Building the Kantorovich potential of four electrons on 8 sites of a square lattice

A finite lattice model has four electrons, at most one per site. The sites are A (0,0), B (0,1), C (1,1), D (0,2), E (1,2), F (1,3), G (2,3), H (1,4):

  A
  B C
  D E
    F G
    H

The softened Coulomb pair energy 240/(r + 2) is rounded to w = 80, 70, 60, 57, 50, 48, 46, 43, 39 at squared distances r² = 1, 2, 4, 5, 8, 9, 10, 13, 17. The mean occupations are ρ = A 0.2, B 0.6, C 0.6, D 0.6, E 0.8, F 0.6, G 0.4, H 0.2. A plan is a mixture of configurations (lists of occupied sites) with these means, and V is the least mean repulsion of any plan. No quantum state with these occupations has less.

The pair energies are
   B  C  D  E  F  G  H
A 80 70 60 57 46 43 39
B    80 80 70 57 50 46
C       70 80 60 57 48
D          80 70 57 57
E             80 70 60
F                80 80
G                   70

Given any potential u on the sites, call a configuration's repulsion minus its sum of u its net energy. If c is the lowest of the 70 net energies, averaging gives V ≥ c + Σ u_i ρ_i. Start from u = 0. The lowest configuration is ADGH, so V ≥ c = 60 + 43 + 39 + 57 + 57 + 70 = 326.

If every lowest configuration has at most k electrons in a set S, but ρ(S) > k, raising u on S by δ gains δ(ρ(S) − k), until a fuller configuration ties. Each step scans many sets for an S with a large gain. It lists the configurations that are lowest, then one that ties with them soonest and its present net energy.
1. S = BCDEFG has ρ = 3.6 but gets 2 from ADGH. BCGH has 3 there, at 351, so δ = 25. Now u = (0, 25, 25, 25, 25, 25, 25, 0), c = 276, V ≥ 366.
2. S = BCDE has ρ = 2.6 but gets at most 2 from ADGH, BCGH. BCDG has 3 there, at 394 − 25 − 25 − 25 − 25 = 294, so δ = 18. Now u = (0, 43, 43, 43, 43, 25, 25, 0), c = 240, V ≥ 376.8.
3. S = DEF has ρ = 2 but gets at most 1 from BCDG, BCGH. BDEG has 2 there, at 407 − 43 − 43 − 43 − 25 = 253, so δ = 13. Now u = (0, 43, 43, 56, 56, 38, 25, 0), c = 227, V ≥ 389.8.
4. S = EFH has ρ = 1.6 but gets at most 1 from BCDG, BDEG. BDEH has 2 there, at 393 − 43 − 56 − 56 = 238, so δ = 11. Now u = (0, 43, 43, 56, 67, 49, 25, 11), c = 216, V ≥ 396.4.
5. S = ABCF has ρ = 2 but gets 1 from BDEG, BDEH. BCEH has 2 there, at 384 − 43 − 43 − 67 − 11 = 220, so δ = 4. Now u = (4, 47, 47, 56, 67, 53, 25, 11), c = 212, V ≥ 400.4.
6. S = CDEF has ρ = 2.6 but gets 2 from BCEH, BCFG, BDEG, BDEH. ADEF has 3 there, at 393 − 4 − 56 − 67 − 53 = 213, so δ = 1. Now u = (4, 47, 48, 57, 68, 54, 25, 11), c = 210, V ≥ 401.

The lowest configurations can now be mixed into ρ, and such a plan attains the bound:
probability | configuration | repulsion | sum of u
0.2 | ADEF | 60 + 57 + 46 + 80 + 70 + 80 = 393 | 183
0.2 | BCEF | 80 + 70 + 57 + 80 + 60 + 80 = 427 | 217
0.2 | BCEH | 80 + 70 + 46 + 80 + 48 + 60 = 384 | 174
0.2 | BDEG | 80 + 70 + 50 + 80 + 57 + 70 = 407 | 197
0.2 | CDFG | 70 + 60 + 57 + 70 + 57 + 80 = 394 | 184
Hence V = 0.2·393 + 0.2·427 + 0.2·384 + 0.2·407 + 0.2·394 = 401, which is 66.64 below the mean field, Σ_{i<j} w_ij ρ_i ρ_j = 467.64. Relative to that 66.64, the gap was 113% initially, 53% after step 1, 17% after step 3 and 0.90% after step 5.

Since c doesn't depend on ρ, the same u is a tangent bound for every other density:
charge moved | tangent bound | exact | an optimal plan
0.2 from B to G | 401 − 0.2·22 = 396.6 | 398 | 0.2 ADEG + 0.2 BCEF + 0.2 BEFG + 0.2 CDEH + 0.2 CDFG
0.2 from D to E | 401 + 0.2·11 = 403.2 | 404.6 | 0.4 BCEF + 0.2 ADEG + 0.2 BEFG + 0.2 CDEH
0.2 from H to G | 401 + 0.2·14 = 403.8 | 404.4 | 0.4 BCEF + 0.2 ADEG + 0.2 BDEG + 0.2 CDFG
0.4 from E to G | 401 − 0.4·43 = 383.8 | 384.4 | 0.4 BCFG + 0.2 ADEH + 0.2 BDEG + 0.2 CDFG